Free energy of a spin-3/2 Heisenberg cluster of six sites

Quantum spins a, b, c, d, e, f of size 3/2 have H = ΣJ S·S′ = a·c + b·d + b·e + c·e + 3 (b·c + d·f). With ħ and Boltzmann's constant 1, bound F = −T ln Z at T = 8.

Bounds are rounded outwards (lower ones down, upper ones up), and the gaps between them come from the printed numbers.

There are 4⁶ = 4096 states. With X = S(S + 1) = 15/4, the means mₙ of Hⁿ over them are m₁ = 0, m₂ = ΣJ²XX′/3 = (4×(15/4)² + 2×9×(15/4)²)/3 = 825/8 and, with one triangle, bce, m₃ = (2/3)ΣΠ(JX) − ΣJ³XX′/6 = (2/3)(10125/64) − (6525/8)/6 = −975/32. Exact integer traces give the next ones as 207465/8, −881625/32, 2267389155/256, −5288457405/256.

Adding angular momenta, c·(a + e) ≥ −6, 3 b·c ≥ −45/4, b·(d + e) ≥ −6 and 3 d·f ≥ −45/4, so H ≥ −69/2. Parallel spins give the ceiling 45/2.

Z/4096 is the mean over the spectrum of φ(x) = exp(−(1/8)x), whose derivatives alternate in sign. A Gauss, Radau or Lobatto rule replaces the spectrum by a few weighted nodes with the same first K moments. It fixes none, one or both of those two ends as nodes, and the others are the roots of an orthogonal polynomial. By Hermite's remainder it overestimates Z if it has a node at −69/2, and otherwise underestimates it.
K = 2: Radau gives (275/3449) φ(−69/2) + 0.9203 φ(275/92) ≈ 5.950 + 0.633, so F ≥ −81.619.
   Radau gives (54/65) φ(−55/12) + (11/65) φ(45/2) ≈ 1.4733 + 0.0102, so F ≤ −69.697.
K = 3: Lobatto gives 0.033674 φ(−69/2) + 0.8472 φ(−1.793) + 0.11915 φ(45/2) ≈ 2.513 + 1.060 + 0.007, so F ≥ −76.746.
   Gauss, from the roots of 88x² + 26x − 9075, gives 0.49273 φ(−10.304) + 0.5073 φ(10.01) ≈ 1.7864 + 0.1452, so F ≤ −71.808.
K = 4: Radau, from the roots of 64800x² − 288628x − 5762525, gives 0.0113126 φ(−69/2) + 0.587825 φ(−7.46250) + 0.4009 φ(11.92) ≈ 0.8442 + 1.4940 + 0.0904, so F ≥ −73.641.
   Radau, from the roots of 192320x² + 1622452x − 12657195, gives 0.32624 φ(−13.362) + 0.61456 φ(4.9255) + 0.059201 φ(45/2) ≈ 1.733 + 0.332 + 0.004, so F ≤ −72.358.
K = 5: Lobatto, from the roots of x² + 4.006x − 73.76, gives 0.004987 φ(−69/2) + 0.41641 φ(−10.822) + 0.5317 φ(6.816) + 0.04686 φ(45/2) ≈ 0.3722 + 1.6107 + 0.2268 + 0.0028, so F ≥ −72.896.
   Gauss, from the roots of x³ + 1.0953x² − 251.15x − 82.485, gives 0.194208 φ(−16.2439) + 0.58946 φ(−0.32810) + 0.21633 φ(15.477) ≈ 1.4794 + 0.6141 + 0.0313, so F ≤ −72.571.
K = 6: Radau, from the roots of x³ − 4.1375x² − 227.84x + 382.86, gives 0.001968 φ(−69/2) + 0.26442 φ(−14.037) + 0.5609 φ(1.651) + 0.1727 φ(16.52) ≈ 0.1469 + 1.5287 + 0.4563 + 0.0219, so F ≥ −72.680.
   Radau, from the roots of x³ + 11.089x² − 166.84x − 740.20, gives 0.1288 φ(−18.06) + 0.5082 φ(−3.805) + 0.33315 φ(10.774) + 0.02981 φ(45/2) ≈ 1.2312 + 0.8177 + 0.0866 + 0.0018, so F ≤ −72.618.

Twenty traces took 17 s. Gaps are relative to −T ln 4096 − F, which is 6.09 at the last row's midpoint.
K | F ≥ | F ≤ | gap
6 | −72.680 | −72.618 | 1.0%
7 | −72.643 | −72.630 | 0.21%
8 | −72.6347 | −72.6328 | 0.031%
9 | −72.63353 | −72.63323 | 0.0049%
10 | −72.633334 | −72.633295 | 0.00064%
11 | −72.6333087 | −72.6333038 | 8.0×10⁻⁵%
For the lower bound at K = 6, the bond-by-bond floor −75/2 gives −72.692, and the floor −25.24 from a certified diagonalization gives −72.652.

The susceptibility has χT = tr M²e^(−H/T)/Z, with M = ΣSᶻ. The same rules bound that trace, on the spectrum weighted by M², and it is divided by the opposite bound on Z. The mean of M² over all states is ΣX/3 = 15/2, that of M²H is (2/9)ΣJXX′ = 125/4, and higher powers of H give 14075/16, 16945/2, 7733475/32, 764635675/256. With K = 12:
T | F ≥ | F ≤ | χT ≥ | χT ≤
32 | −267.778 | −267.777 | 6.579 | 6.580
16 | −136.268 | −136.267 | 5.783 | 5.784
8 | −72.634 | −72.633 | 4.576 | 4.577
4 | −43.854 | −43.852 | 3.313 | 3.316
2 | −32.45 | −32.22 | 2.27 | 3.04